Counting the levels of a donor with a Gaussian central cell

In the continuum in three dimensions, H = −½∇² + V(r) in atomic units, with V(r) = −1/r − 8e^(−0.25r²). For E = −0.0053, −0.009 and −0.5, limit the number N(ℓ) of levels below E with angular momentum ℓ, and the total Σ(2ℓ + 1)N(ℓ).

Limits and their constants are rounded outwards to the digits shown (lower ones down, upper ones up), before being turned into whole counts. The tables' limits and the percentages come from the printed numbers.

In t = ln r, N(ℓ) counts the levels of −d²/dt² − q below −λ², where λ = ℓ + ½ and q = r²(E − V)/0.5. At E = −0.0053, q = 2r − 0.0106r² + 16r²e^(−0.25r²), which peaks at r ≈ 94 and vanishes at 189. As q ≤ 94.34 ≤ 10.5², only ℓ ≤ 9 can count (Hardy). Each nodal interval needs its own share of ∫q₊^p dt, where q₊ = max(q, 0) (Bargmann for p = 1, otherwise Glaser–Martin–Grosse–Thirring):
∫q₊ dt ≈ 220.68, times 1/2, gives N ≤ 110.4/λ
∫q₊² dt ≈ 12603, times 3/16, gives N ≤ 2364/λ³
∫q₊⁴ dt ≈ 7.2822×10⁷, times 945/8192, gives N ≤ 8401000/λ⁷
∫√q₊ dt ≈ 36.385, times 2/π, gives N ≤ 23.17, as V is monotonic (Calogero–Cohn)
Solvable wells in t, with y ∝ r^b, give both limits. Morse's c + A(2y − y²) has ⌈(√A − √(λ² − c))/|b| − ½⌉ levels. Pöschl and Teller's c + Ay/(1 + y)² has ⌈(√(A + b²/4) − 2√(λ² − c))/b − ½⌉ levels. A negative count means none. Interval arithmetic proves:
(a) Aimed at ℓ = 0, y = r/94 allows q ≥ 94(2y − y²), so N ≥ ⌈9.195 − λ⌉.
(b) Aimed at ℓ = 6, y = (r/80)^(5/2) allows q ≤ 28.81 + 300y/(1 + y)², so N ≤ ⌈6.447 − 4√(λ² − 28.81)/5⌉ for λ² > 28.81.
(c) Aimed at ℓ = 0, y = (r/69)^(2/3) allows q ≤ 160(2y − y²), so N ≤ ⌈18.474 − 3λ/2⌉.
The table has the three integral limits that depend on λ, which are to be rounded down, and the lettered ones, which are to be rounded up. Then come the range that all the limits prove, Calogero and Cohn's included, and the true N from a validated node count.
ℓ | p=1 | p=2 | p=4 | (a) | (b) | (c) | proved | N
0 | 220.8 | 19000 | 1080000000 | 8.69 | none | 17.73 | 9–18 | 11
1 | 73.6 | 701 | 492000 | 7.69 | none | 16.23 | 8–17 | 10
2 | 44.2 | 152 | 13800 | 6.69 | none | 14.73 | 7–15 | 9
3 | 31.6 | 55.2 | 1310 | 5.69 | none | 13.23 | 6–14 | 7
4 | 24.6 | 25.95 | 225 | 4.69 | none | 11.73 | 5–12 | 6
5 | 20.1 | 14.3 | 55.2 | 3.69 | 5.49 | 10.23 | 4–6 | 4
6 | 16.99 | 8.61 | 17.2 | 2.69 | 3.52 | 8.73 | 3–4 | 3
7 | 14.8 | 5.61 | 6.30 | 1.69 | 2.26 | 7.23 | 2–3 | 2
8 | 12.99 | 3.85 | 2.63 | 0.69 | 1.18 | 5.73 | 1–2 | 1
9 | 11.7 | 2.76 | 1.21 | −0.31 | 0.18 | 4.23 | 0–1 | 0
The total, 319, is bracketed by 9 + 24 + 35 + 42 + 45 + 44 + 39 + 30 + 17 = 285 and 18 + 51 + 75 + 98 + 108 + 66 + 52 + 45 + 34 + 19 = 566. For ℓ ≤ 9, Bargmann alone allows 2143, and all the integrals 961. Numerically, as λ rises from ½, N drops at λ ≈ 1.33, 2.21, 3.10, 3.45, 4.21, 4.64, 5.21, 6.21, 7.21, 8.21 and 9.21. These have Σλ ≈ 54.99 and Σλ³ ≈ 2349, which are 50% and 99% of their Lieb–Thirring limits, 110.4 and 2364.

At E = −0.009, q = 2r − 0.018r² + 16r²e^(−0.25r²), which peaks at r ≈ 56 and vanishes at 111. As q ≤ 55.56 ≤ 7.5², only ℓ ≤ 6 can count. The integrals are about 143.11, 4849.5, 9109400 and 29.295, so N ≤ 71.56/λ, 909.3/λ³, 1051000/λ⁷ and 18.65.
(a) Aimed at ℓ = 4, y = r/56 allows q ≥ −1.82 + 57(2y − y²), so N ≥ ⌈7.049 − √(λ² + 1.82)⌉.
(b) Aimed at ℓ = 0, y = r/51 allows q ≥ 51(2y − y²), so N ≥ ⌈6.641 − λ⌉.
(c) Aimed at ℓ = 4, y = (r/40)^(2/3) allows q ≤ 16.15 + 45(2y − y²), so N ≤ ⌈9.563 − 3√(λ² − 16.15)/2⌉ for λ² > 16.15.
(d) Aimed at ℓ = 0, y = (r/44)^(2/3) allows q ≤ 120(2y − y²), so N ≤ ⌈15.932 − 3λ/2⌉.
ℓ | p=1 | p=2 | p=4 | (a) | (b) | (c) | (d) | proved | N
0 | 143.2 | 7280 | 135000000 | 5.61 | 6.14 | none | 15.19 | 7–16 | 9
1 | 47.8 | 270 | 61600 | 5.03 | 5.14 | none | 13.69 | 6–14 | 8
2 | 28.7 | 58.2 | 1730 | 4.20 | 4.14 | none | 12.19 | 5–13 | 7
3 | 20.5 | 21.3 | 164 | 3.29 | 3.14 | none | 10.69 | 4–11 | 5
4 | 15.91 | 9.98 | 28.2 | 2.35 | 2.14 | 6.53 | 9.19 | 3–7 | 4
5 | 13.1 | 5.47 | 6.91 | 1.38 | 1.14 | 3.94 | 7.69 | 2–4 | 2
6 | 11.1 | 3.32 | 2.15 | 0.41 | 0.14 | 1.90 | 6.19 | 1–2 | 1
The total, 174, is bracketed by 7 + 18 + 25 + 28 + 27 + 22 + 13 = 140 and 16 + 42 + 65 + 77 + 63 + 44 + 26 = 333.

At E = −0.5, q = 2r − r² + 16r²e^(−0.25r²), which peaks at r ≈ 1.9 and vanishes at 3.76. As q ≤ 23.63 ≤ 5.5², only ℓ ≤ 4 can count. The integrals are about 31.518, 504.77, 195660 and 10.242, so N ≤ 15.76/λ, 94.65/λ³, 22580/λ⁷ and 6.53.
(a) Aimed at ℓ = 3, y = r/1.9 allows q ≥ −20.13 + 43(2y − y²), so N ≥ ⌈6.057 − √(λ² + 20.13)⌉.
(b) Aimed at ℓ = 0, y = (r/2.1)^(3/2) allows q ≥ −0.29 + 21(2y − y²), so N ≥ ⌈2.555 − 2√(λ² + 0.29)/3⌉.
(c) Aimed at ℓ = 3, y = (r/1.8)⁴ allows q ≤ 7.75 + 72y/(1 + y)², so N ≤ ⌈1.680 − √(λ² − 7.75)/2⌉ for λ² > 7.75.
(d) Aimed at ℓ = 0, y = (r/1.4)^(5/2) allows q ≤ 0.19 + 128y/(1 + y)², so N ≤ ⌈4.054 − 4√(λ² − 0.19)/5⌉.
ℓ | p=1 | p=2 | p=4 | (a) | (b) | (c) | (d) | proved | N
0 | 31.6 | 758 | 2900000 | 1.54 | 2.06 | none | 3.86 | 3–4 | 3
1 | 10.6 | 28.1 | 1330 | 1.32 | 1.49 | none | 2.91 | 2–3 | 2
2 | 6.31 | 6.06 | 36.996 | 0.92 | 0.85 | none | 2.09 | 1–3 | 2
3 | 4.51 | 2.21 | 3.51 | 0.36 | 0.19 | 0.62 | 1.28 | 1 | 1
4 | 3.51 | 1.04 | 0.61 | −0.30 | −0.47 | −0.08 | 0.48 | 0 | 0
The total, 26, is bracketed by 3 + 6 + 5 + 7 = 21 and 4 + 9 + 15 + 7 = 35.